Ground-state energy of soft matter in the plane with the double-Gaussian potential exp(−1.5r²) − 0.5 exp(−6r²)

Identical classical particles lie in the plane at mean density 1, with the pair energy v(r) = exp(−1.5r²) − 0.5 exp(−6r²). They may coincide. Bound e₀, the infimum of the energy per particle e over all periodic configurations, with any cell and any number of particles in it.

Bounds are rounded outwards (lower ones down, upper ones up). Unless stated otherwise, gaps come from the printed bounds.

Poisson summation gives, for any smooth and rapidly falling radial h,
e = [ĥ(0) − h(0)]/2 + ½ Σ n (v − h)(r) + ½ Σ m ĥ(k),
where n is the mean number of partners at distance r, m ≥ 0 is the Bragg intensity at |k| > 0 (1 for each reciprocal vector of a lattice), and transforms use exp(−2πik·x). The first term is Cohn and Kumar's bound if h ≤ v and ĥ ≥ 0. Numerically v̂(0) = 1.833, and v̂ dips to −0.062 at k = 0.84, so h = v isn't allowed. The triangular crystal has its first Bragg shell at 1.075, and putting that at the dip would take (1.075/0.84)² = 1.6 particles per site.

The best trial crystal from a wider scan, and four of its rivals, with each pair on a site costing v(0) = 0.5. Both v and e use the unrounded r, and e covers all shells, with the tail bounded.
crystal | per site | first three r (n) on other sites | v(r) | e, at most
triangular | 2 | 1.52 (12), 2.632 (12), 3.039 (12) | 0.0313, 3.07×10⁻⁵, 9.60×10⁻⁷ | 0.437994
square | 2 | 1.414 (8), 2 (8), 2.828 (8) | 0.0498, 0.00248, 6.14×10⁻⁶ | 0.4591
triangular | 1 | 1.075 (6), 1.861 (6), 2.149 (6) | 0.176, 0.00554, 0.000980 | 0.549
kagome | 2 | 1.316 (8), 2.28 (8), 2.632 (12) | 0.0744, 0.000412, 3.07×10⁻⁵ | 0.550
triangular | 3 | 1.861 (18), 3.224 (18), 3.722 (18) | 0.00554, 1.70×10⁻⁷, 9.4×10⁻¹⁰ | 0.550

A certificate of degree 3. With x = 0.5πr² and y = πk²/0.5, the transform takes x, x², x³ times e⁻ˣ to 1 − y, 2 − 4y + y², 6 − 18y + 9y² − y³ times 0.5^(−1) e⁻ʸ. So
h = (0.49997 + 0.14172x + 0.064657x² − 0.014408x³) e⁻ˣ has
ĥ = 0.5^(−1) (0.684556 − 0.141004y − 0.065015y² + 0.014408y³) e⁻ʸ.
Interval arithmetic proves h ≤ v and ĥ ≥ 0. It's nearly tight at r = 0 (v = 0.5000, h = 0.5000), r = 1.5 (v = 0.03422, h = 0.03421) and k = 0.78 (ĥ = 1.4×10⁻⁵). With ĥ(0) = 1.3691 it gives e₀ ≥ 0.4345.

Higher degrees, verified in the same way, with the best of five widths. Gaps are relative to the upper bound. The shells (uncertified) are the first with a weight over 0.001 in the relaxed optimum, the cheapest n, m ≥ 0 that obey Poisson's formula to that degree. No configuration need have them.
degree | x/πr² | r (n) | k (m) | lower bound | gap | seconds (for that width)
3 | 0.5 | 0 (0.92), 1.503 (12.1) | 0.782 (6.27) | 0.43464 | 0.77% | 0.03
7 | 0.5 | 0 (0.93), 1.493 (11.6), 2.667 (18) | 0.775 (6.03), 1.384 (9.38) | 0.437093 | 0.21% | 0.08
15 | 0.5 | 0 (0.93), 1.492 (11.6), 2.586 (11.7) | 0.774 (6), 1.341 (6.08) | 0.437349 | 0.15% | 0.1
27 | 0.8 | 0 (0.93), 1.492 (11.6), 2.585 (11.6) | 0.774 (6), 1.34 (6) | 0.437354 | 0.15% | 0.1
Degree 41 gave no better verified bound. So 0.437354 ≤ e₀ ≤ 0.437994.

The gap, from unrounded values, shell by shell in the best trial state:
shell | n or m | share of gap
r = 0 | 1 | under 0.1%
r = 1.52 | 12 | 41.8%
r = 2.632 | 12 | 1.3%
k = 0.76 | 6 | 53.0%
k = 1.316 | 6 | 2.3%
k = 1.52 | 6 | 0.7%
Farther shells supply 0.9%.

The last h also proves e₀ ≥ 0.687354ρ − 0.25 at every density ρ. If no two particles are closer than r₀, h ≤ v is only needed beyond it, and degree 41 gives e ≥ 0.43970 for r₀ = 0.05. So no configuration that keeps all particles 0.05 apart can reach e₀.